Critical couplings of the well r e^(−r), from Birman–Schwinger traces

In the continuum in three dimensions, H = −∇² − g v(r) (ħ = 1, mass ½), with v(r) = r e^(−r). Bound states with ℓ = 0 appear at couplings g₁ < g₂ < …. Bound the first two from the sums Tₙ = Σⱼ gⱼ⁻ⁿ, then repeat for v multiplied by e^(−r) and for v multiplied by r.

Bounds are rounded outwards (lower ones down, upper ones up). Percentages come from the printed numbers.

At zero energy the reduced radial function obeys f″ = −g v f. Starting from f(∞) = 1, it is regular when the Jost function D(g) = f(0) vanishes. In f = Σ(−g)ⁿfₙ, with f₀ = 1, each fₙ₊₁ is v fₙ integrated twice from infinity. With D = Σ(−g)ⁿdₙ:

v f₀ = r e^(−r)
f₁ = (2 + r)e^(−r)
d₁ = 2
v f₁ = (2r + r²)e^(−2r)
f₂ = (7/8 + r + r²/4)e^(−2r)
d₂ = 7/8 = 0.875
v f₂ = (7r/8 + r² + r³/4)e^(−3r)
f₃ = (53/324 + 65r/216 + r²/6 + r³/36)e^(−3r)
d₃ = 53/324 ≈ 0.1635802
v f₃ = (53r/324 + 65r²/216 + r³/6 + r⁴/36)e^(−4r)
f₄ = (2801/165888 + 899r/20736 + 265r²/6912 + r³/72 + r⁴/576)e^(−4r)
d₄ = 2801/165888 ≈ 0.01688489
d₅ ≈ 0.001103473

Decimals are shown rounded, and later steps use unrounded values. D is the determinant Π(1 − g/gⱼ) of a positive kernel, so T₁ = d₁, T₂ = d₁T₁ − 2d₂, and so on by Newton's identities:

T₂ = 4 − 7/4 = 9/4 = 2.25
T₃ = 9/2 − 7/4 + 53/108 = 175/54 ≈ 3.240741
T₄ = 175/27 − 63/32 + 53/162 − 2801/41472 = 21991/4608 ≈ 4.772352
T₅ ≈ 7.048860

Positivity means Tₙ^(−1/n) < g₁ < Tₙ₋₁/Tₙ. By Bonferroni's inequalities, the first zero of D cut off at order n is a lower bound for odd n and an upper one for even n. A validated node count gives 0.67668197 < g₁ < 0.67668198, and brackets give each printed bound's relative error, from the middle of that interval.

n | Tₙ^(−1/n) | Tₙ₋₁/Tₙ | zero at order n
1 | 0.500 (26%) | none | 0.500 (26%)
2 | 0.666 (1.6%) | 0.889 (31%) | 0.739 (9.2%)
3 | 0.67574 (0.14%) | 0.695 (2.7%) | 0.6734 (0.49%)
4 | 0.67657 (0.017%) | 0.6791 (0.36%) | 0.67684 (0.023%)
5 | 0.676668 (0.0021%) | 0.67704 (0.053%) | 0.6766774 (0.00068%)

Four traces also define a 2×2 Ritz problem, (T₁ − gT₂)(T₃ − gT₄) = (T₂ − gT₃)², or g² − (3363768/351439)g + 2118528/351439 = 0. Its roots G₁ ≈ 0.67781 and G₂ ≈ 8.8936 give g₁ ≤ 0.6779, 2.0 times closer than T₃/T₄, and g₂ ≤ 8.90. Taking G₂⁻⁴ ≈ 0.000160 out of T₄ raises that trace's bound from 0.6765764 to g₁ ≥ 0.6765821, which removes 5.4% of its error. Taking G₁⁻² ≈ 2.1766 out of T₂ gives g₂ ≥ 3.69, which is 14% below the node count's g₂ ≈ 4.3077.

For v multiplied by e^(−r):
v f₀ = r e^(−2r)
f₁ = (1/4 + r/4)e^(−2r)
d₁ = 1/4 = 0.25
v f₁ = (r/4 + r²/4)e^(−4r)
f₂ = (7/512 + r/32 + r²/64)e^(−4r)
d₂ = 7/512 ≈ 0.01367188
v f₂ = (7r/512 + r²/32 + r³/64)e^(−6r)
f₃ = (53/165888 + 65r/55296 + r²/768 + r³/2304)e^(−6r)
d₃ = 53/165888 ≈ 0.0003194927
d₄ = 2801/679477248
T₂ = 1/16 − 7/256 = 9/256 = 0.03515625
T₃ = 9/1024 − 7/2048 + 53/55296 = 175/27648 ≈ 0.006329572
T₄ = 175/110592 − 63/131072 + 53/663552 − 2801/169869312 = 21991/18874368 ≈ 0.001165125
Then g² − 76.57131g + 385.8018 = 0, so 5.41265 ≤ g₁ ≤ 5.4225 and, from T₂, 29.5 ≤ g₂ ≤ 71.2.

For v multiplied by r:
v f₀ = r²e^(−r)
f₁ = (6 + 4r + r²)e^(−r)
d₁ = 6
v f₁ = (6r² + 4r³ + r⁴)e^(−2r)
f₂ = (57/8 + 21r/2 + 27r²/4 + 2r³ + r⁴/4)e^(−2r)
d₂ = 57/8 = 7.125
v f₂ = (57r²/8 + 21r³/2 + 27r⁴/4 + 2r⁵ + r⁶/4)e^(−3r)
f₃ = (10283/2916 + 3983r/486 + 1883r²/216 + 833r³/162 + 191r⁴/108 + r⁵/3 + r⁶/36)e^(−3r)
d₃ = 10283/2916 ≈ 3.526406
v f₃ = (10283r²/2916 + 3983r³/486 + 1883r⁴/216 + 833r⁵/162 + 191r⁶/108 + r⁷/3 + r⁸/36)e^(−4r)
f₄ = (7588259/7962624 + 9098501r/2985984 + 13629227r²/2985984 + 251707r³/62208 + 190807r⁴/82944 + 8849r⁵/10368 + 697r⁶/3456 + r⁷/36 + r⁸/576)e^(−4r)
d₄ = 7588259/7962624 ≈ 0.9529847
T₂ = 36 − 57/4 = 87/4 = 21.75
T₃ = 261/2 − 171/4 + 10283/972 = 23894/243 ≈ 98.32922
T₄ = 47788/81 − 4959/32 + 10283/486 − 7588259/1990656 = 300159775/663552 ≈ 452.3531
Then g² − 3.384174g + 0.6875451 = 0, so 0.216836 ≤ g₁ ≤ 0.21710 and, from T₂, 1.37 ≤ g₂ ≤ 3.17.

In these two cases node counts give g₁ ≈ 5.41346 and 0.216855, and g₂ ≈ 34.461 and 1.5803, so g₂/g₁ goes from 6.37 to 6.37 and 7.29. Bargmann's 1/T₁ now falls short of g₁ by 26% and 23%, and T₂^(−1/2) by 1.5% and 1.1%.